Ten impenetrable particles of unequal masses

Point particles of masses 1, 2, 2, 2, 2, 1, 6, 6, 6 and 2 keep that order in a hard box of length 1. H = −Σ(1/mᵢ)∂ᵢ², and ψ vanishes at every contact, so this is a billiard in a 10-simplex. Bound its ground energy E, in units of π².

Bounds are rounded outwards (lower ones down, upper ones up). Percentages come from the printed bounds.

Equal masses m are free fermions with E = 385/m, and adding mass lowers E, so 385/6 ≤ E ≤ 385.

Let s₀, …, s₁₀ be the gaps. Their product φ is positive, and its local energy Hφ/φ, whose minimum is a lower bound (Barta), is 2/(s₀s₁) + 1/(s₁s₂) + 1/(s₂s₃) + 1/(s₃s₄) + 1/(s₄s₅) + 2/(s₅s₆) + 1/(3s₆s₇) + 1/(3s₇s₈) + 1/(3s₈s₉) + 1/(s₉s₁₀). Apply AM–GM with the weights (8, 4, 5, 5, 4, 7, 2, 4, 2, 7)/48. The resulting monomial is least at s = (8, 12, 9, 10, 9, 11, 9, 6, 6, 9, 7)/96, so π²E ≥ 8×48³/(6¹²·7¹⁴·8²⁴·9³⁶·10²⁰·11¹¹·12¹⁶·14⁷·24⁴)^(1/48), or E ≥ 111.4.

Dropping the kinetic energy of every (k + 1)-th particle turns it into a wall that may stand anywhere. A block between walls costs e/length², and by Hölder the blocks together cost at least (Σ∛e)³. Unequal blocks are triangles and tetrahedra, certified by finite elements. Their e and all cube roots are rounded down.

k | frozen particles | blocks' masses and e | cost
1 | 1, 3, 5, 7, 9 | (2) 1/2; (2) 1/2; (1) 1; (6) 1/6; (2) 1/2 | (0.793 + 0.793 + 1 + 0.550 + 0.793)³ ≥ 60.65
1 | 2, 4, 6, 8, 10 | (1) 1; (2) 1/2; (2) 1/2; (6) 1/6; (6) 1/6 | (1 + 0.793 + 0.793 + 0.550 + 0.550)³ ≥ 50.08
2 | 1, 4, 7, 10 | (2, 2) 5/2; (2, 1) 3.643; (6, 6) 5/6 | (1.357 + 1.538 + 0.941)³ ≥ 56.44
2 | 2, 5, 8 | (1) 1; (2, 2) 5/2; (1, 6) 2.475; (6, 2) 1.555 | (1 + 1.357 + 1.352 + 1.158)³ ≥ 115.2
2 | 3, 6, 9 | (1, 2) 3.643; (2, 2) 5/2; (6, 6) 5/6; (2) 1/2 | (1.538 + 1.357 + 0.941 + 0.793)³ ≥ 99.18
3 | 1, 5, 9 | (2, 2, 2) 7; (1, 6, 6) 5.220; (2) 1/2 | (1.912 + 1.734 + 0.793)³ ≥ 87.46
3 | 2, 6, 10 | (1) 1; (2, 2, 2) 7; (6, 6, 6) 7/3 | (1 + 1.912 + 1.326)³ ≥ 76.11
3 | 3, 7 | (1, 2) 3.643; (2, 2, 1) 9.163; (6, 6, 2) 3.665 | (1.538 + 2.092 + 1.541)³ ≥ 138.2
3 | 4, 8 | (1, 2, 2) 9.163; (2, 1, 6) 6.729; (6, 2) 1.555 | (2.092 + 1.887 + 1.158)³ ≥ 135.5

Each particle moves in k of its k + 1 rows, so E ≥ 60.65 + 50.08 ≥ 110.7, E ≥ (56.44 + 115.2 + 99.18)/2 ≥ 135.4 and E ≥ (87.46 + 76.11 + 138.2 + 135.5)/3 ≥ 145.7. From above, try Πsᵃ, with a power a for each gap.

gap | adjacent Σ1/m | a | Σ(1/m)/(2a − 1) | mean s
s₀ | 1 | 3/2 | 1/2 | 4/42 = 0.095
s₁ | 1 + 1/2 = 3/2 | 7/4 | 3/5 | 4.5/42 = 0.107
s₂ | 1/2 + 1/2 = 1 | 3/2 | 1/2 | 4/42 = 0.095
s₃ | 1/2 + 1/2 = 1 | 3/2 | 1/2 | 4/42 = 0.095
s₄ | 1/2 + 1/2 = 1 | 3/2 | 1/2 | 4/42 = 0.095
s₅ | 1/2 + 1 = 3/2 | 7/4 | 3/5 | 4.5/42 = 0.107
s₆ | 1 + 1/6 = 7/6 | 3/2 | 7/12 | 4/42 = 0.095
s₇ | 1/6 + 1/6 = 1/3 | 1 | 1/3 | 3/42 = 0.071
s₈ | 1/6 + 1/6 = 1/3 | 1 | 1/3 | 3/42 = 0.071
s₉ | 1/6 + 1/2 = 2/3 | 5/4 | 4/9 | 3.5/42 = 0.083
s₁₀ | 1/2 | 5/4 | 1/3 | 3.5/42 = 0.083

With Σ(2a + 1) = 42 and the fourth column's sum, Dirichlet's integral gives π²E ≤ 41×40×(941/180)/4. A polynomial factor improves on it:

degree | terms | E ≤ | excess over 145.7 | time
0 | 1 | 217.2 | 49% | 8 ms
1 | 11 | 216.1 | 48% | 8 ms
2 | 66 | 197.7 | 36% | 20 ms
3 | 286 | 192.9 | 32% | 0.2 s

So 145.7 ≤ E ≤ 192.9, where the lower bound is that of k = 3. The last trial state has the mean gaps (0.095, 0.110, 0.097, 0.097, 0.097, 0.111, 0.100, 0.068, 0.068, 0.082, 0.075).